A donor in a square quantum well in a strong magnetic field

A unit charge sits at the origin, and the electron is kept to −1 < z < 3 by hard walls, with no image forces. In effective atomic units the nonrelativistic electron has H = ½(p + A)² − 500 − 1/r, with A = 500(−y, x, 0), so B = 1000, and the lowest Landau level is at 0. In the 3D continuum, enclose E, the lowest level with L_z = −1.

Bounds, including those on constants and percentages, are rounded outwards (lower ones down, upper ones up), as are the least and greatest depths. Gaps and percentages come from the printed numbers.

Binding is measured from the empty well's lowest level, (1/32)π² ≈ 0.308425.

The Landau level n costs 1000n. Let Vₙ(z) be the attraction's element between levels 0 and n. A unit charge at the origin has V₀ = √500·[(1 − 2ζ²)g + 2ζ]/2, with ζ = √500·|z| and g = √π exp(ζ²) erfc ζ. That peaks at ½√(500π) ≤ 19.9, where (Vₙ/V₀)² = 1/8, 3/64 and 25/1024 for n = 1, 2, 3, and falls as 1/|z| − 0.002/|z|³. On n ≥ 1, a computed matrix norm gives 1/r ≤ 0.73n√B, so the attraction and E use at most 0.73/√1000 + 0.30843/1000 ≤ 0.024 of those levels' cost. Completing the square on them puts E between the lowest levels of the 1D wells V₀ and
  W = V₀ + Y/0.976,  Y = Σ Vₙχₙ over all n ≥ 1.
Freezing z gives χₙ = Vₙ/(1000n), and Schur's test allows the smoothed χₙ = (1000n + ½p_z²)⁻¹Vₙ, taken on the whole line. The table's Y is summed from unrounded Vₙ.
z | axial attraction | V₀ | V₁ | V₂ | frozen Y | smoothed Y
0 | ∞ | 19.8 | 7.01 | 4.3 | 0.066 | 0.048
0.015 | 66.7 | 18.4 | 5.74 | 3.1 | 0.040 | 0.034
0.03 | 33.3 | 16.1 | 4.01 | 1.8 | 0.018 | 0.018
0.06 | 16.7 | 12.0 | 1.87 | 0.58 | 0.0037 | 0.0045
0.12 | 8.33 | 7.43 | 0.509 | 0.078 | 2.6e-4 | 3.4e-4
0.3 | 3.33 | 3.26 | 0.0477 | 0.0017 | 2.3e-6 | 2.4e-6
1.2 | 0.833 | 0.832 | 8.13e-4 | 2.1e-6 | 6.6e-10 | 6.6e-10

The nodes of u″ = −q²u, q² = 2(depth + ε), count the levels below ε. Take ε = −6.79 with the frozen W's greatest depth in each step, and ε = −4.34 with V₀'s least. Start from u(−1) = 0, and carry q and u′/u unrounded.
z | greatest | q | final u′/u | least | q | final u′/u
−1 to −0.33 | 2.99 | 2.76i | 2.90 | 0.997 | 2.59i | 2.75
−0.33 to −0.21 | 4.57 | 2.11i | 2.55 | 2.97 | 1.66i | 2.32
−0.21 to −0.14 | 6.56 | 0.678i | 2.19 | 4.55 | 0.648 | 1.97
−0.14 to −0.09 | 9.27 | 2.23 | 1.75 | 6.53 | 2.09 | 1.59
−0.09 to −0.06 | 12.1 | 3.26 | 1.36 | 9.23 | 3.13 | 1.24
−0.06 to −0.04 | 14.6 | 3.95 | 1.02 | 11.9 | 3.89 | 0.914
−0.04 to −0.01 | 19.2 | 4.98 | 0.260 | 14.5 | 4.51 | 0.293
−0.01 to 0.02 | 19.9 | 5.12 | −0.529 | 17.6 | 5.15 | −0.505
0.02 to 0.04 | 17.7 | 4.67 | −0.977 | 14.5 | 4.51 | −0.922
0.04 to 0.07 | 14.6 | 3.95 | −1.49 | 10.9 | 3.62 | −1.35
0.07 to 0.1 | 11 | 2.90 | −1.83 | 8.54 | 2.90 | −1.68
0.1 to 0.15 | 8.57 | 1.89 | −2.21 | 6.15 | 1.90 | −2.03
0.15 to 0.22 | 6.18 | 1.10i | −2.51 | 4.36 | 0.200 | −2.37
0.22 to 0.36 | 4.39 | 2.19i | −2.82 | 2.73 | 1.79i | −2.85
0.36 to 3 | 2.75 | 2.84i | 2.84 | 0.333 | 2.83i | 2.83 (after a node)
With 0 and 1 nodes, −6.79 ≤ E ≤ −4.34.

With fine steps, and χ₁ to χ_N smoothed and used in the trial f(z)(|0⟩ + Σχₙ|n⟩):
N | lower | upper | gap/binding | seconds
0 | −5.6073 | −5.6006 | 0.11% | 0.3
1 | −5.6067 | −5.6049 | 0.030% | 0.3
3 | −5.60654 | −5.60576 | 0.013% | 0.3
10 | −5.60652 | −5.60591 | 0.010% | 0.2
40 | −5.60652 | −5.60592 | 0.010% | 0.3
Relative gaps use the electron's binding energy at the best upper bound, 5.914345. The adiabatic approximation, which keeps V₀ alone, has its level between −5.60098 and −5.60061. So the fine steps account for a gap of at most 0.0063%, and that approximation misses between 0.083% and 0.100% of the binding.

The adiabatic state has ⟨V₀⟩ ≈ 7.87, ⟨z⟩ ≈ 0.011 and √⟨z²⟩ ≈ 0.258 (uncertified), and rms distance from the axis √(4/1000) ≈ 0.0632.

Varying the lower wall's z at fixed width:
lower wall's z | lower | upper
0 | −0.468731 | −0.468646
−0.5 | −4.95762 | −4.95700
−1 | −5.60652 | −5.60592
−1.5 | −5.63726 | −5.63667
−2 | −5.63858 | −5.63799